The saturation field of the extended Hubbard model on the ladder with decorated rungs

Spin-½ electrons move on an infinite one-dimensional lattice with sites A, B and C in each cell. Each cell's bonds, with the far end's cell offset in brackets, are of two types:
  α (legs): A–A(1), C–C(1), with t = 1
  β (rungs): A–B, B–C, with t = 1.5
Coordination numbers are 3 for A and C, and 2 for B.

  H = Σ_bonds [−t T_ij + V n_i n_j] + Σ_sites U d_i,

with T_ij = Σ_σ (c†_iσ c_jσ + h.c.), n_i = n_i↑ + n_i↓ and d_i = n_i↑ n_i↓. Here V = −0.5 and U = 3. There is n = 1 electron per site. A field adds −ω times the total Sᶻ. What is the least ω = ω_c at which the state with all spins up is a ground state?

Bounds are rounded outwards (lower ones down, upper ones up), and Lanczos's values of Δ up. Percentages come from the printed bounds.

A lower bound on ω_c. The polarized state cannot hop, and is an eigenstate of H with energy −2/3 per site. If one flipped spin changes H by Δ, a dilute gas of them wins for ω < −Δ. Apply S⁻_A − S⁻_B + S⁻_C, summed over the cells R with phase exp(ikR) at k = π. Lanczos's recursion from this state has the diagonal elements 0, 3.5, 9441/3142, ≈3.0146, ≈2.9705 and squared couplings 52/3, 1571/156, ≈18.160, ≈7.4614. Numbers marked ≈ are rounded from exact fractions, which the later steps use. Two vectors give Δ = 1.75 − √(3.0625 + 52/3) ≤ −2.7661, and further ones −3.3175, −3.7007 and −3.8112.
A larger basis has every configuration, up to translation, that H reaches in a few steps from a flip within one site. With 151 of them, the lowest Δ is about −2.714 at k = 0, −2.781 at π/6, −2.984 at π/3, −3.290 at π/2, −3.607 at 2π/3, −3.837 at 5π/6 and −3.920 at π. At k = π the proved bounds are:
steps | configurations | ω_c is at least
1 | 11 | 2.7767
2 | 25 | 3.3267
3 | 43 | 3.7135
4 | 61 | 3.8421
6 | 97 | 3.9067
9 | 151 | 3.9195
12 | 205 | 3.9207
The flip can also fall apart. A hole at k = π changes H by at most −2.0000, and a distant down electron at k = 0 by at most −1.7122, so ω_c ≥ 3.7122, which is no better.

An upper bound. Spread the terms of one cell of H − ωSᶻ − μ Σ n_i over equivalent places in a cluster operator h, or in several (I, II, …). The whole is then a positive sum of symmetric copies of these, so if all spins up is lowest in each, it is an exact ground state. The table has the least ω for which this was proved, with each type of term's total shared equally and with the shares optimized. In equal sharing, each of several clusters counts once for every symmetric copy that it has per cell. The equivalent sites are A ~ C. Sites are named by position, so B1 is site B of cell 1.
row | sites | bonds | equal weights | optimized | excess over 3.9207 | seconds
(a) | A0 B0; A0 A1 | 1β; 1α | 5.546 | 4.860 | 24% | <0.1
(b) | A0 B0 A1 | 1α 1β | 5.255 | 4.585 | 17% | <0.1
(c) | A0 B0 C0 A1 | 1α 2β | 5.246 | 4.421 | 13% | 0.1
(d) | A0 A1 B1 A2 | 2α 1β | 6.576 | 4.425 | 13% | <0.1
(e) | A0 B0 C0 A1 B1 | 1α 3β | 5.518 | 4.340 | 11% | 0.2
(f) | A0 A1 B1 C1 A2 | 2α 2β | 5.575 | 4.305 | 9.8% | 0.2
(g) | A0 B0 C0 A1 B1 C1 | 2α 4β | 4.279 | 4.279 | 9.1% | 0.3
(h) | A0 A1 B1 A2 B2 A3 | 3α 2β | 5.796 | 4.275 | 9.0% | 0.4
(i) | A0 B0 C0 A1 B1 C1 A2 | 3α 4β | 4.653 | 4.200 | 7.1% | 3
(j) | A0 A1 B1 C1 A2 B2 A3 | 3α 3β | 5.667 | 4.196 | 7.0% | 3

Row (a), with sites numbered from 1 as listed, has bonds β 12 in I and α 12 in II. At ω = 4.86 and μ = 0.2, take
  h on I = −3 T_12 + 2.028 d_1 + 3 d_2 − n_1 n_2 + 0.286 n_1 − 0.2 n_2 − 4.166 Sᶻ_1 − 4.86 Sᶻ_2.
  h on II = −2 T_12 + 3.972(d_1 + d_2)/2 − n_1 n_2 − 0.686(n_1 + n_2)/2 − 5.554(Sᶻ_1 + Sᶻ_2)/2.
All spins up has −5.427 and −4.463. With Sᶻ lower by ½, 1, 3/2, … the lowest levels exceed that by about 0.18, 0.0009, 4.73, 9.03 on I; 0.03, 0.0005, 2.81, 5.55 on II. So ω_c ≤ 4.86.

Row (b) has bonds α 13, β 12. At ω = 4.59 and μ = 0, take
  h = −2 T_13 − 3 T_12 + 5.621 d_1 + 0.379 d_3 + 3 d_2 − n_1 n_3 − n_1 n_2 − 0.959 n_1 + 0.959 n_3 − 6.446 Sᶻ_1 − 2.734 Sᶻ_3 − 4.59 Sᶻ_2.
All spins up has −8.885. The levels exceed that by about 0.15, 0.006, 1.67, 3.27, 9.34, 13.77. So ω_c ≤ 4.59. The table's 4.585 has a separate certificate, not shown, with less rounded coefficients.

Row (f) has bonds α 12 25, β 23 34. At ω = 4.31 and μ = 0.389, take
  h = −2(T_12 + T_25)/2 − 1.415 T_23 − 1.585 T_34 + 1.391(d_1 + d_5)/2 + 3.847 d_2 + 0.762 d_4 + 3 d_3 − (n_1 n_2 + n_2 n_5)/2 + 0.141 n_2 n_3 − 1.141 n_3 n_4 + 0.012(n_1 + n_5)/2 − 1.306 n_2 + 0.516 n_4 − 0.389 n_3 − 2.478(Sᶻ_1 + Sᶻ_5)/2 − 4.203 Sᶻ_2 − 1.939 Sᶻ_4 − 4.31 Sᶻ_3.
All spins up has −9.632. The levels exceed that by about 0.001, 0.003, 0.36, 0.82, 1.40, 1.91, 4.12, 6.01, 10.01, 12.93. So ω_c ≤ 4.31. The table's 4.305 has a separate certificate.

Row (g) has bonds α 14 36, β 12 23 45 56. At ω = 4.28 and μ = 0.144, take
  h = −2(T_14 + T_36)/2 − 3(T_12 + T_23 + T_45 + T_56)/4 + 6(d_1 + d_3 + d_4 + d_6)/4 + 3(d_2 + d_5)/2 − (n_1 n_4 + n_3 n_6)/2 − (n_1 n_2 + n_2 n_3 + n_4 n_5 + n_5 n_6)/4 − 0.288(n_1 + n_3 + n_4 + n_6)/4 − 0.144(n_2 + n_5)/2 − 8.56(Sᶻ_1 + Sᶻ_3 + Sᶻ_4 + Sᶻ_6)/4 − 4.28(Sᶻ_2 + Sᶻ_5)/2.
All spins up has −8.852. The levels exceed that by about 0.14, 0.0005, 0.54, 0.77, 1.53, 1.99, 3.67, 5.05, 6.96, 8.56, 10.84, 12.84. So ω_c ≤ 4.28. The table's 4.279 has a separate certificate.

Row (j) is best, and equal weights reach only 4.279. Result: 3.9207 ≤ ω_c ≤ 4.196. So no larger complex can lie more than 0.2753 per flip below the best of the trial states. The upper bound comes from row (j), by a separate certificate that is not shown.